Two bosons and an impurity in a one-dimensional trap

Two identical bosons A of mass 6 and an atom B of mass 1 move on a continuous line, each in a harmonic trap with ħ = ω = 1. Pairs repel by gδ(x − x′), with g(AA) = 5 and g(AB) = 3. E is the second level of even parity of the internal motion, without the centre of mass's ½.

Bounds are rounded outwards (lower ones down, upper ones up). Gaps come from the printed numbers.

In mass-scaled coordinates this is a plane oscillator, where a pair of reduced mass μ makes a δ line of strength γ = g√μ: 5√3 = 8.6603 for AA and 3√(6/7) = 2.7775 for AB. Each ordering fills a wedge of angle φ, with cos²φ = 3 × (6/7)/6² = 1/14 (74.50°) for AAB and cos²φ = (6/7) × (6/7)/1² = 36/49 (31.00°) for ABA. Free levels are 1, 3, 3, 5, 5, 5, 7, 7, …, and hard cores on all three pairs give 3 + 180°/74.50° in AAB, so 3 ≤ E ≤ 5.417.

In the free states with (2, 0) and (0, 2) quanta along and across AA, √π V = 8.6603 × [[1, 0], [0, 1/2]] + 2 × 2.7775 × [[171/392, 39/392], [39/392, 339/392]] ≈ [[11.084, 0.553], [0.553, 9.134]], with eigenvalues 8.988 and 11.230, so first order estimates 3 + 8.988/√π = 8.071, beyond even the hard-core value.

Weinstein weakens each line by letting it act on only n Hermite modes. With G their free resolvent, each negative eigenvalue of 1/γ + G(ε) is a level lifted above ε. Take ε = 3.52 and the mode exp(−x²/2), which leaves 3.02 for the motion across. On one line G = Γ(−1.26)/2Γ(−0.76) = −0.379639. Between lines √π G = Σⱼ C(2j, j) 4⁻ʲ cos²ʲφ/(2j + 1 − ε):
AA and AB: −1/2.52 − (1/28)/0.52 + (3/1568)/1.48 + 0.000114/3.48 + 7.12×10⁻⁶/5.48 + …, so the whole series gives G = −0.261885
AB and the other AB: −1/2.52 − (18/49)/0.52 + (486/2401)/1.48 + 0.124/3.48 + 0.0797/5.48 + …, so G = −0.507869.
On AA and the normalized sum of the AB modes (whose coupling to AA gains √2), 1/γ + G = [[0.115470 − 0.379639, −0.370361], [−0.370361, 0.360041 − 0.379639 − 0.507869]], with eigenvalues −0.789 and −0.0028. Of three free levels under 3.52, one can stay, so E ≥ 3.52. At 3.57, [[−0.206, −0.359], [−0.359, −0.427]] lifts one of three, too few.

Rayleigh–Ritz with polynomials in each wedge's polar coordinates gives upper bounds. Gaps are relative to the shift from 3, about 1.82.
n | trial functions | lower | upper | gap | time
1 | hard cores | 3.52 | 5.42 | 104% | 50 ms
2 | 15 | 4.30 | 5.23 | 51% | 50 ms
4 | 45 | 4.804 | 4.823 | 1.0% | 70 ms
8 | 91 | 4.8197 | 4.8228 | 0.17% | 0.11 s
16 | 191 | 4.82200 | 4.82272 | 0.040% | 0.28 s
32 | 305 | 4.82251 | 4.82272 | 0.012% | 0.76 s
So 4.82251 ≤ E ≤ 4.82272. Eight modes give 3.881 without AA (whose trial ⟨V⟩ is 0.117) and 3.815 without AB (whose trial ⟨V⟩ is 0.535).

The same methods enclose the other low levels of this symmetry.
level | free | bounds (lower at n = 8) | all cores hard
lowest | 1 | [2.9797, 2.9810] | 1 + 180°/74.50° ≈ 3.416 in AAB
third | 3 | [4.9834, 4.9850] | 1 + 360°/74.50° ≈ 5.832 in AAB
fourth | 5 | [5.975005, 5.975018] | 1 + 180°/31.00° ≈ 6.806 in ABA
fifth | 5 | [6.7066, 6.7132] | 5 + 180°/74.50° ≈ 7.416 in AAB
sixth | 5 | [6.9201, 6.9244] | 3 + 360°/74.50° ≈ 7.832 in AAB

Scaling all couplings:
g(AA), g(AB) | lower at n = 16 | upper
0.5, 0.3 | 3.4459173 | 3.4459220
2.5, 1.5 | 4.31882 | 4.31908
10, 6 | 5.13802 | 5.13865
50, 30 | 5.36348 | 5.36371